Choosing moments to bound the energy of [6]dendralene in the Hubbard model

The molecule is C₁₂H₁₄, with the SMILES C=CC(=C)C(=C)C(=C)C(=C)C=C. Its 12 carbons, numbered in that order, have one π orbital each, and the 11 bonds are 1–2–3–4, 5–6, 7–8, 9–10, 11–12, 3–5, 5–7, 7–9 and 9–11. The Hamiltonian is H = −Σ tᵢⱼhᵢⱼ + U Σ nᵢ↑nᵢ↓, where hᵢⱼ = Σσ (c†ᵢσ cⱼσ + h.c.) hops along a bond. The hopping tᵢⱼ is 0.9 on 2–3, 3–5, 5–7, 7–9 and 9–11, and 1.1 on the other bonds, with U = 2.

E₀ is the lowest energy of this finite lattice model with 12 π electrons. Which of nine families of constraints raise a lower bound on it most cheaply?

Bounds are rounded outwards (lower ones down, upper ones up), and in the table of candidates, shares between 1.5% and 2% are rounded down. Unless stated otherwise, gaps and percentages come from the printed numbers.

The Hückel levels are ±2.177, ±1.796, ±1.318, ±0.918, ±0.674 and ±0.556, so 12 free electrons close a shell below a gap of 1.112, at a total of −14.88. With the interaction, the best determinant found, which breaks spin symmetry with |n↑ − n↓| up to 0.37, gives E₀ ≤ −8.8972, and a Lanczos vector of spin 0 over 853,776 determinants gives E₀ ≤ −9.9649. Their difference, 1.0677, serves as the correlation energy.

A ground state makes the matrix ⟨A†B⟩ positive semidefinite for A, B in any list of operators, and has ⟨A†(Σnᵢ − 12)⟩ = 0, so the least ⟨H⟩ under these conditions is a lower bound. The first list has 1, cᵢσ, nᵢ, nᵢ↑nᵢ↓, cᵢ↑cᵢ↓, the spins Sᵢ and their adjoints. Averaging over spin rotations, particle–hole conjugation and the symmetry (1↔12, 2↔11, 3↔9, 4↔10, 5↔7, 6↔8) leaves 171 unknown moments, and the bound is −14.8781, which up to rounding is no better than dropping the interaction. No state has the optimal moments found. They make atom 3 empty, single and double with probabilities p₀ = 0.000, p₁ = 1.000 and p₂ = 0.000, for which Cauchy–Schwarz limits √(⟨h₂₃⟩² + ⟨h₃₄⟩² + ⟨h₃₅⟩²) to √(8p₁)(√p₀ + √p₂) = 0.00, yet they have √(0.712² + 1.742² + 0.667²) = 2.00.

At atom 3 the equations of motion are
  [c₃↑, H] = −0.9c₂↑ − 1.1c₄↑ − 0.9c₅↑ + 2n₃↓c₃↑,
  [n₃↓c₃↑, H] = 2n₃↓c₃↑ − 0.9(n₃↓c₂↑ − S⁻₃c₂↓ + c†₂↓c₃↑c₃↓) − 1.1(n₃↓c₄↑ − S⁻₃c₄↓ + c†₄↓c₃↑c₃↓) − 0.9(n₃↓c₅↑ − S⁻₃c₅↓ + c†₅↓c₃↑c₃↓).
They suggest some of these nine candidates, each taken together with adjoints, spin-rotated images and i ↔ j:
- Hubbard operators: nᵢ↓cᵢ↑ on the 12 atoms
- bond hops: c†ᵢσ cⱼσ′ on the 11 bonds
- spin-dressed electrons: Sᶻᵢcⱼ↑ + S⁻ᵢcⱼ↓ on the 11 bonds
- charge-dressed electrons: nᵢcⱼ↑ on the 11 bonds
- electron triples: cᵢ↑cᵢ↓cⱼ↑ on the 11 bonds
- spin-dressed Hubbard operators: Sᶻᵢ(nⱼ↓ − ½)cⱼ↑ + S⁻ᵢ(nⱼ↑ − ½)cⱼ↓ on the 11 bonds
- distant spin dressings: Sᶻᵢcₖ↑ + S⁻ᵢcₖ↓ on the 14 pairs i, k two bonds apart
- distant hops: c†ᵢσ cₖσ′ on the 14 pairs i, k two bonds apart
- two-site density matrices: ρ ⪰ 0 on the 11 bonds

Each round tries every candidate left. The table gives the share of the remaining gap that it closes, and in brackets the moments that it adds. Of those that close at least 2% and a third of the round's largest share, the best per added moment is kept. A row ends when its family is kept. We stop after six rounds. Figures for sets whose bounds aren't printed use unrounded values.

candidate | round 1 | round 2 | round 3 | round 4 | round 5 | round 6
Hubbard operators | 94% (51) | 86% (45)
bond hops | 91% (168) | 83% (168) | 14% (168) | 31% (161) | 0.1% (161) | 6% (147)
spin-dressed electrons | 0% (114) | 64% (108) | 68% (163)
charge-dressed electrons | 72% (114) | 44% (108) | 29% (163) | 33% (245) | 21% (327) | 11% (421)
electron triples | 0% (73) | 1% (67) | 0% (67) | 0% (67) | 0% (67) | 0% (67)
spin-dressed Hubbard operators | 0% (128) | 25% (122) | 34% (163) | 59% (238)
distant spin dressings | 0% (163) | 5% (163) | 40% (233) | 63% (359) | 44% (467)
distant hops | 0% (326) | 1.7% (326) | 0% (312) | 7% (289) | 0% (289) | 0.4% (265)
two-site density matrices | 53% (6)

round | added | moments | largest block | seconds for the kept set | E₀ ≥ | gap/correlation energy
1 | two-site density matrices | 177 | 7 | 0.1 | −12.2945 | 218%
2 | Hubbard operators | 222 | 12 | 0.1 | −10.2802 | 30%
3 | spin-dressed electrons | 385 | 23 | 0.3 | −10.0670 | 9.6%
4 | spin-dressed Hubbard operators | 623 | 34 | 0.5 | −10.0064 | 3.9%
5 | distant spin dressings | 1090 | 48 | 1.5 | −9.9881 | 2.2%
6 | bond hops | 1237 | 48 | 2.0 | −9.9868 | 2.1%

The spin-dressed electrons work together with the two-site density matrices: they raise the bound by under 0.001 in round 1, but by 1.483 in round 2. Once the Hubbard operators are in, the gain from bond hops falls from 1.926 to 0.045. Leaving one family out of the final set multiplies its gap by 1.01 (two-site density matrices), 7.2 (Hubbard operators), 2.9 (spin-dressed electrons), 1.65 (spin-dressed Hubbard operators), 1.90 (distant spin dressings) and 1.06 (bond hops).

Here are some uncertified moments of the optima found, beside the symmetry-averaged trial state's. Spin correlations are left out where the energy needn't fix them yet.

moment | round 1 | round 2 | round 6 | trial state
⟨n₁↑n₁↓⟩ | 0.100 | 0.132 | 0.149 | 0.150
⟨n₂↑n₂↓⟩ | 0.100 | 0.155 | 0.164 | 0.164
⟨n₃↑n₃↓⟩ | 0.067 | 0.163 | 0.177 | 0.177
⟨n₄↑n₄↓⟩ | 0.067 | 0.119 | 0.148 | 0.151
⟨n₅↑n₅↓⟩ | 0.078 | 0.162 | 0.177 | 0.177
⟨h₁₂⟩ | 1.600 | 1.667 | 1.718 | 1.724
⟨h₂₃⟩ | 1.144 | 0.754 | 0.665 | 0.655
⟨h₃₄⟩ | 1.366 | 1.530 | 1.616 | 1.629
⟨h₃₅⟩ | 0.882 | 0.704 | 0.644 | 0.626
⟨h₅₆⟩ | 1.455 | 1.543 | 1.618 | 1.635
⟨S₁·S₂⟩ | – | – | −0.467 | −0.469
⟨S₂·S₃⟩ | – | – | −0.071 | −0.067
⟨S₃·S₄⟩ | – | – | −0.412 | −0.416
⟨S₃·S₅⟩ | – | – | −0.063 | −0.059

The mean occupations per one-electron orbital, each rounded on its own, are:

level | round 1 | round 2 | round 6 | trial state
−2.177 | 1.950 | 1.975 | 1.958 | 1.956
−1.796 | 1.949 | 1.963 | 1.948 | 1.946
−1.318 | 1.980 | 1.935 | 1.931 | 1.929
−0.918 | 1.980 | 1.878 | 1.907 | 1.907
−0.674 | 1.948 | 1.803 | 1.879 | 1.887
−0.556 | 1.949 | 1.743 | 1.853 | 1.873
0.556 | 0.051 | 0.257 | 0.146 | 0.127
0.674 | 0.052 | 0.197 | 0.121 | 0.113
0.918 | 0.020 | 0.122 | 0.093 | 0.093
1.318 | 0.019 | 0.065 | 0.069 | 0.071
1.796 | 0.051 | 0.037 | 0.052 | 0.054
2.177 | 0.050 | 0.025 | 0.042 | 0.044

With the multipliers checked in interval arithmetic, the families kept give −9.9868 ≤ E₀ ≤ −9.9649. For other values of U, here is the bracket with the first list and Hubbard operators, and the share of it that one more family closes.

U | 1 | 4 | 8 | 16
E₀ ≤ | −12.154 | −6.931 | −4.020 | −2.105
E₀ ≥ | −12.253 | −7.628 | −4.854 | −2.699
bond hops | 0% | 12% | 11% | 6%
spin-dressed electrons | 70% | 65% | 66% | 69%
charge-dressed electrons | 37% | 24% | 24% | 20%
electron triples | 0% | 0% | 0% | 0%
spin-dressed Hubbard operators | 35% | 37% | 59% | 71%
distant spin dressings | 41% | 35% | 25% | 13%
distant hops | 0% | 0% | 0% | 0%
two-site density matrices | 0% | 0% | 0% | 0%